Two-electron density-matrix bounds for doublet AlSi, (7e, 8o)

The bond length is set to 2.26 Å. H is the Coulomb Hamiltonian of 7 electrons in the 8 natural orbitals of a ²B₁ CASSCF/cc-pVTZ solution, with 10 inner orbitals (6 a₁, 2 b₁, 2 b₂) kept full. This finite model is defined by its integrals in double precision, and its lower bounds say nothing about the continuum.

Orbitals (C2v labels; main atomic weights):
1 (a₁): σ; Si 3s 59%, Al 3s 27%
2 (b₂): π; Si 3p 59%, Al 3p 41%
3 (a₁): nonbonding σ; Al 3s 46%, Si 3s 23%, Si 3p 23%
4 (b₁): π; Si 3p 73%, Al 3p 26%
5 (a₁): σ; Si 3p 45%, Al 3p 36%
6 (b₂): π*; Al 3p 58%, Si 3p 41%
7 (b₁): π*; Al 3p 65%, Si 3p 27%
8 (a₁): σ*; Al 3p 27%, Si 3p 22%, non-valence 32%

The determinant Φ with occupations |22210000⟩ and unpaired spins up lies at −530.7156 hartree. E is H's lowest doublet eigenvalue, in millihartree (mEh) from there, and −E will be called the correlation energy. How closely does each positivity condition bound E, and what does it forbid?

Energy bounds are rounded outwards (lower ones down, upper ones up). The gaps and percentages that follow come from the printed numbers, and are rounded down where marked ≥.

⟨H⟩ is linear in the one- and two-electron density matrices (the moments), so its minimum under conditions that every state obeys is a lower bound, here certified in interval arithmetic. The minimizing moments are called the optimum. With annihilators a, occupations n = a†a and their total N, ⟨B†B⟩ ≥ 0 for any linear combination B of monomials aa (D), a†a† (Q) or a†a (G). For aaa (T1) or a†aa (T2), the three-electron terms cancel in ⟨B†B + BB†⟩ ≥ 0. With S_z = S = 1/2, the sum rules are ⟨X(N↑ − 4)⟩ = ⟨X(N↓ − 3)⟩ = ⟨XS₊⟩ = 0 for X = 1 or a†a. They fix 6 ↑↑, 12 ↑↓ and 3 ↓↓ electron pairs, and 6, 20 and 10 hole pairs. The 876 distinct moments fill blocks of these sizes.
operators | A₁ | A₂ | B₁ | B₂
D, Q, ΔS_z = 0 | 24 | 8 | 16 | 16
D, Q, ΔS_z = ±1 | 8 | 4 | 8 | 8
G, ΔS_z = 0 | 48 | 16 | 32 | 32
G, ΔS_z = ±1 | 24 | 8 | 16 | 16
T1, ΔS_z = ±1/2 | 64 | 48 | 56 | 56
T1, ΔS_z = ±3/2 | 12 | 16 | 14 | 14
T2, ΔS_z = ±1/2 | 224 | 144 | 184 | 184
T2, ΔS_z = ±3/2 | 64 | 48 | 56 | 56

H couples Φ by V = 90 mEh to a function with occupations |22012000⟩ that lies Δ = 319 above it, so those two alone reach about Δ/2 − √(V² + Δ²/4) = −24. Full CI (588 ²B₁ functions) gives a state Ψ with the leading weights |22210000⟩ 0.824, |22012000⟩ 0.037, |21111100⟩ 0.035, |20210200⟩ 0.023, |22101010⟩ 0.0095, |21200110⟩ 0.0095 and occupations 1.973, 1.866, 1.824, 0.979, 0.171, 0.126, 0.043, 0.017. Another doublet lies only about 7.3 mEh higher, so an optimum may resemble a mixture of states more than Ψ. Ψ proves E ≤ −96.11 and is numerically exact, so a lower bound's gap to that is its own slack. Among cheaper upper bounds, CISD (78 functions) gives −84.5, CISDT (248 functions) gives −88.6 and CISDTQ (460 functions) gives −95.62, with excitations counted by orbital occupations.

In the ladder, Pauli caps each spin orbital at one electron. An eigenvalue is the least value of a condition's mean square over B with coefficients of norm 1, and the last column has those below −10⁻⁵ of the next two conditions, at each optimum.
conditions | E ≥ | gap | gap over −E | seconds | eigenvalues
D | −2038 | 1941.89 | 2020% | 0.3 | Q −2.4, G −8.5
D+Pauli | −1427 | 1330.89 | 1385% | 0.2 | Q −1.0, G −3.7
DQ | −713 | 616.89 | 642% | 0.3 | G −1.9, T1 −0.44
DG | −143.2 | 47.09 | 49% | 0.4 | Q −0.12, T1 −0.13
DQG | −130.2 | 34.09 | 35% | 0.4 | T1 −0.041, T2 −0.047
DQG+T1 | −116.3 | 20.19 | 21% | 0.8 | T2 −0.018
DQG+T2 | −98.67 | 2.56 | 2.7% | 5.9 | T1 −0.0045
DQG+T1+T2 | −98.62 | 2.51 | 2.6% | 7.1 | –

D alone lets orbital 3 [nonbonding σ] hold 3.31 electrons, and Pauli closes 31% of the D gap.

The D+Pauli optimum violates Q, for example on orbitals 1 [σ] and 3 [nonbonding σ]. Take B₁ = a†₁↑a†₁↓ and B₂ = a†₃↑a†₃↓.
rounded mean of | Ψ | D+Pauli
B₁†B₁ = (1−n₁↑)(1−n₁↓) = 1 − n₁↑ − n₁↓ + n₁↑n₁↓ | 0.004 | 0.040
B₂†B₂ = (1−n₃↑)(1−n₃↓) = 1 − n₃↑ − n₃↓ + n₃↑n₃↓ | 0.055 | 0.034
B₁†B₂ = a₁↓a₁↑a†₃↑a†₃↓ = a†₃↑a†₃↓a₁↓a₁↑ | 0.011 | −0.995
In the last column the cross term's size exceeds the Cauchy–Schwarz limit √(0.040×0.034) = 0.037. For B = B₁ + B₂, ⟨B†B⟩ = 0.040 + 0.034 − 2×0.995 = −1.916, against 0.081 in Ψ. In all, Q closes 54% of the D+Pauli gap. Imposing this 2×2 block alone gives E ≥ −1377, or 7.0% of the gain from Q. All of Q on these 2 orbitals gives E ≥ −1344, or 12% of that gain.

The DQ optimum violates G, for example on orbitals 2 [π] and 6 [π*]. For B = a†₂↑a₆↑, B†B = (1−n₂↑)n₆↑ = n₆↑ − n₂↑n₆↑ has the mean 0.047 in Ψ, but −0.585 in that optimum. In all, G closes 94% of the DQ gap. Imposing this inequality alone gives E ≥ −707, or 1.0% of the gain from G. All of G on these 2 orbitals gives E ≥ −688, or 4.3% of that gain.

The DG optimum violates Q, for example on orbitals 3 [nonbonding σ] and 5 [σ]. For B = a†₃↓a†₅↑, B†B = (1−n₃↓)(1−n₅↑) = 1 − n₃↓ − n₅↑ + n₃↓n₅↑ has the mean 0.035 in Ψ, but −0.023 in that optimum. In all, Q closes 28% of the DG gap. Imposing this inequality alone gives E ≥ −143.0, or 1.5% of the gain from Q. All of Q on these 2 orbitals gives E ≥ −143.0, or 1.5% of that gain.

The DQG optimum violates T1, for example on orbitals 4 [π] and 7 [π*]. For B = a₇↑a₄↓a₄↑ (braces are anticommutators), {B†, B} = n₄↑n₄↓n₇↑ + (1−n₄↑)(1−n₄↓)(1−n₇↑) = 1 − n₄↑ − n₄↓ − n₇↑ + n₄↑n₄↓ + n₄↑n₇↑ + n₄↓n₇↑ has the mean 0.009 in Ψ, but −0.021 in that optimum. In all, T1 closes 41% of the DQG gap. Imposing this inequality alone gains next to nothing. All of T1 on these 2 orbitals gains next to nothing.

The DQG optimum violates T2, for example on orbitals 3 [nonbonding σ] and 4 [π]. For B = a†₃↓a₄↓a₄↑, {B†, B} = (1−n₃↓)n₄↑n₄↓ + n₃↓(1−n₄↑)(1−n₄↓) = n₃↓ − n₃↓n₄↑ − n₃↓n₄↓ + n₄↑n₄↓ has the mean 0.018 in Ψ, but −0.017 in that optimum. In all, T2 closes 92% of the DQG gap. Imposing this inequality alone gains next to nothing. All of T2 on these 2 orbitals gains next to nothing.

The DQG+T1 optimum violates T2, for example on orbitals 2, 4 [π] and 6, 7 [π*]. Take B₁ = a†₇↓a₆↑a₄↑, B₂ = a†₇↓a₇↑a₂↑ and B₃ = a†₆↓a₇↑a₄↑.
rounded mean of | Ψ | DQG+T1
{B₁†, B₁} = n₄↑n₆↑(1−n₇↓) + (1−n₄↑)(1−n₆↑)n₇↓ = n₇↓ + n₄↑n₆↑ − n₄↑n₇↓ − n₆↑n₇↓ | 0.0538 | 0.0691
{B₂†, B₂} = n₂↑n₇↑(1−n₇↓) + (1−n₂↑)(1−n₇↑)n₇↓ | 0.0239 | 0.0219
{B₃†, B₃} = n₄↑(1−n₆↓)n₇↑ + (1−n₄↑)n₆↓(1−n₇↑) | 0.0107 | 0.0111
{B₁†, B₂} = [(1−n₇↓) + n₇↓]a†₄↑a†₆↑a₇↑a₂↑ = a†₄↑a†₆↑a₇↑a₂↑ | −0.0254 | −0.0359
{B₁†, B₃} = −[n₄↑ + (1−n₄↑)]a†₆↑a†₆↓a₇↓a₇↑ = −a†₆↑a†₆↓a₇↓a₇↑ | −0.0068 | −0.0155
{B₂†, B₃} = −[n₇↑ + (1−n₇↑)]a†₂↑a†₆↓a₇↓a₄↑ = −a†₂↑a†₆↓a₇↓a₄↑ | 0.0010 | −0.0010
For B = 2B₁ + 3B₂ + 2B₃, the last column gives ⟨B†B + BB†⟩ = 4×0.0691 + 9×0.0219 + 4×0.0111 − 12×0.0359 − 8×0.0155 − 12×0.0010 = −0.0489, against 0.1259 in Ψ. In all, T2 closes 88% of the DQG+T1 gap. Imposing this 3×3 block alone gains next to nothing. All of T2 on these 4 orbitals gives E ≥ −115.95, or 2.0% of the gain from T2.

The optima's moments, here and above, are uncertified. In this selection, n with no arrow counts both spins, and S is an orbital's spin.
rounded mean of | Ψ | DQG+T1+T2 | DQG+T1 | DQG | DQ
n₁ | 1.973 | 1.968 | 1.952 | 1.935 | 1.234
n₂ | 1.866 | 1.745 | 1.525 | 1.444 | 0.920
n₃ | 1.824 | 1.812 | 1.800 | 1.802 | 1.182
n₄ | 0.979 | 1.063 | 1.112 | 1.144 | 0.936
n₅ | 0.171 | 0.203 | 0.378 | 0.428 | 0.794
n₆ | 0.126 | 0.132 | 0.134 | 0.128 | 0.761
n₇ | 0.043 | 0.058 | 0.073 | 0.081 | 0.694
n₈ | 0.017 | 0.020 | 0.027 | 0.038 | 0.478
a†₅↑a†₅↓a₃↓a₃↑ | −0.191 | −0.191 | −0.168 | −0.164 | 0.184
a†₆↑a†₆↓a₂↓a₂↑ | −0.158 | −0.146 | −0.131 | −0.108 | −0.572
a†₅↑a†₅↓a₂↓a₂↑ | −0.090 | −0.091 | −0.027 | −0.038 | 0.556
S₅·S₆ | −0.023 | −0.024 | −0.024 | −0.028 | −0.031
S₂·S₃ | −0.023 | −0.025 | −0.020 | −0.010 | −0.066

So −98.62 ≤ E ≤ −96.11. CISD provably holds at least 84.5/130.2 ≥ 64.9% of the correlation energy by DQG, and 84.5/98.62 ≥ 85.6% by DQG+T1+T2.